Temple's inequality for a cosh-type well on the line

(a) A particle on the line has H = −d²/dx² + V with V = cosh⁴x − 4 sech²x (ħ²/2m = 1). E₀ is its lowest energy. Enclose E₀ from the mean and variance of H in simple states, with a proved bound on the next level.
(b) As in (a), with V = cosh⁴x − 12 sech²x.
(c) As in (a), with V = cosh⁴x − 36 sech²x.

Bounds are rounded outwards (lower ones down, upper ones up), and energy variances are rounded up. Gaps and percentages come from the rounded numbers as printed.

(a) The ground state has no node, so work among even states. Put y = sech²x ∈ (0, 1], so that y′ = −2y tanh x, tanh²x = 1 − y and V = 1/y² − 4y.

Let E₁ be the next level in this sector. The Pöschl–Teller potential V₀ = −20y has levels eₙ = −(4 − 2n)² for n < 2, and a continuum from 0. Since
  y²(V − V₀ − 12) = 1 − 12y² + 16y³ = (y − 1/2)²(4 + 16y) ≥ 0
min–max gives E₁ ≥ −4 + 12 = 8.

If E₁ ≥ ρ, then (H − E₀)(H − ρ) ≥ 0, so a state of mean energy η < ρ and variance σ² gives Temple's bounds η − σ²/(ρ − η) ≤ E₀ ≤ η. Take ρ = 8.

For ψ = φ = sech⁵x, (H + 25)ψ = (1/y² + 26y)φ. Averaging over the normalized φ², ⟨yⁿ⁺¹⟩/⟨yⁿ⟩ = 2(n + 5)/(2n + 11), so ⟨1/y⁴⟩ = 315/128, ⟨1/y²⟩ = 21/16, ⟨1/y⟩ = 9/8, ⟨y⟩ = 10/11 and ⟨y²⟩ = 120/143. Then
  (ψ, (H + 25)ψ) = ⟨1/y² + 26y⟩ = 21/16 + 260/11 = 4391/176
  ‖(H + 25)ψ‖² = ⟨1/y⁴ + 52/y + 676y²⟩ = 315/128 + 117/2 + 6240/11 = 884553/1408
so η = −25 + 4391/176 = −9/176 and σ² = 884553/1408 − (4391/176)² < 5.79. Thus E₀ ≥ −9/176 − 5.79/(8 + 9/176) > −0.78.

So −0.78 ≤ E₀ ≤ −0.05, a gap of 29% of the zero-point energy (2.54). Numerically (uncertified) E₀ ≈ −0.465. On the same scale the lower bound misses it by 12%, and the upper by 16%. Weinstein's η − σ, which is first order in σ, gives only E₀ ≥ −2.46 for this state.

(b) Put y = sech²x ∈ (0, 1], so that y′ = −2y tanh x, tanh²x = 1 − y and V = 1/y² − 12y.

The Pöschl–Teller potential V₀ = −30y has levels eₙ = −(5 − 2n)² for n < 5/2, and a continuum from 0. Since
  y²(V − V₀ − 103/8) = 1 − 103y²/8 + 18y³ = (y − 1/2)²(2 + 18y) + (25/8)(y − 2/5)² ≥ 0
min–max gives E₁ ≥ −9 + 103/8 = 31/8.

Take ρ = 31/8.

For ψ = φ = (sech x)^(9/2), (H + 81/4)ψ = (1/y² + 51y/4)φ. Averaging over the normalized φ², ⟨yⁿ⁺¹⟩/⟨yⁿ⟩ = (2n + 9)/(2(n + 5)), so ⟨1/y⁴⟩ = 128/35, ⟨1/y²⟩ = 48/35, ⟨1/y⟩ = 8/7, ⟨y⟩ = 9/10 and ⟨y²⟩ = 33/40. Then
  (ψ, (H + 81/4)ψ) = ⟨1/y² + 51y/4⟩ = 48/35 + 459/40 = 3597/280
  ‖(H + 81/4)ψ‖² = ⟨1/y⁴ + 51/(2y) + 2601y²/16⟩ = 128/35 + 204/7 + 85833/640 = 21365/128
so η = −81/4 + 3597/280 = −2073/280 and σ² = 21365/128 − (3597/280)² < 1.89. Thus E₀ ≥ −2073/280 − 1.89/(31/8 + 2073/280) > −7.572.

For ψ = (1 − y/2)φ with φ = sech⁵x, (H + 7)ψ = (1/y² − 1/(2y) − 18 + 39y − 22y²)φ. Averaging over the normalized φ², ⟨yⁿ⁺¹⟩/⟨yⁿ⟩ = 2(n + 5)/(2n + 11), so ⟨1/y⁴⟩ = 315/128, ⟨1/y³⟩ = 105/64, ⟨1/y²⟩ = 21/16, ⟨1/y⟩ = 9/8, ⟨y⟩ = 10/11, ⟨y²⟩ = 120/143, ⟨y³⟩ = 112/143 and ⟨y⁴⟩ = 1792/2431. Then
  ‖ψ‖² = ⟨1 − y + y²/4⟩ = 1 − 10/11 + 30/143 = 43/143
  (ψ, (H + 7)ψ) = ⟨1/y² − 1/y − 71/4 + 48y − 83y²/2 + 11y³⟩ = 21/16 − 9/8 − 71/4 + 480/11 − 4980/143 + 112/13 = −311/2288
  ‖(H + 7)ψ‖² = ⟨1/y⁴ − 1/y³ − 143/(4y²) + 96/y + 241 − 1382y + 2313y² − 1716y³ + 484y⁴⟩ = 315/128 − 105/64 − 3003/64 + 108 + 241 − 13820/11 + 277560/143 − 1344 + 78848/221 = 8263/28288
so η = −7 + (−311/2288)/(43/143) = −5127/688 and σ² = (8263/28288)/(43/143) − (311/688)² < 0.768. Thus E₀ ≥ −5127/688 − 0.768/(31/8 + 5127/688) > −7.520.

So −7.520 ≤ E₀ ≤ −7.452, a gap of 1.9% of the zero-point energy (3.54). Numerically (uncertified) E₀ ≈ −7.4612. On the same scale the lower bounds −7.572 and −7.520 miss it by 3.1% and 1.7%, and the upper bounds −7.403 and −7.452 by 1.6% and 0.26%. Weinstein's η − σ, which is first order in σ, gives only E₀ ≥ −8.329 for the last state.

(c) Put y = sech²x ∈ (0, 1], so that y′ = −2y tanh x, tanh²x = 1 − y and V = 1/y² − 36y.

The Pöschl–Teller potential V₀ = −42y has levels eₙ = −(6 − 2n)² for n < 3, and a continuum from 0. Since
  y²(V − V₀ − 6) = 1 − 6y² + 6y³ = (y − 2/3)²(2 + 6y) + 1/9 ≥ 0
min–max gives E₁ ≥ −16 + 6 = −10.

Take ρ = −10.

For ψ = φ = sech⁶x, (H + 36)ψ = (1/y² + 6y)φ. Averaging over the normalized φ², ⟨yⁿ⁺¹⟩/⟨yⁿ⟩ = 2(n + 6)/(2n + 13), so ⟨1/y⁴⟩ = 231/128, ⟨1/y²⟩ = 99/80, ⟨1/y⟩ = 11/10, ⟨y⟩ = 12/13 and ⟨y²⟩ = 56/65. Then
  (ψ, (H + 36)ψ) = ⟨1/y² + 6y⟩ = 99/80 + 72/13 = 7047/1040
  ‖(H + 36)ψ‖² = ⟨1/y⁴ + 12/y + 36y²⟩ = 231/128 + 66/5 + 2016/65 = 382887/8320
so η = −36 + 7047/1040 = −30393/1040 and σ² = 382887/8320 − (7047/1040)² < 0.107. Thus E₀ ≥ −30393/1040 − 0.107/(−10 + 30393/1040) > −29.2297.

So −29.2297 ≤ E₀ ≤ −29.2240, a gap of 0.099% of the zero-point energy (5.77). Numerically (uncertified) E₀ ≈ −29.22671. On the same scale the lower bound misses it by 0.052%, and the upper by 0.047%. Weinstein's η − σ, which is first order in σ, gives only E₀ ≥ −29.5512 for this state.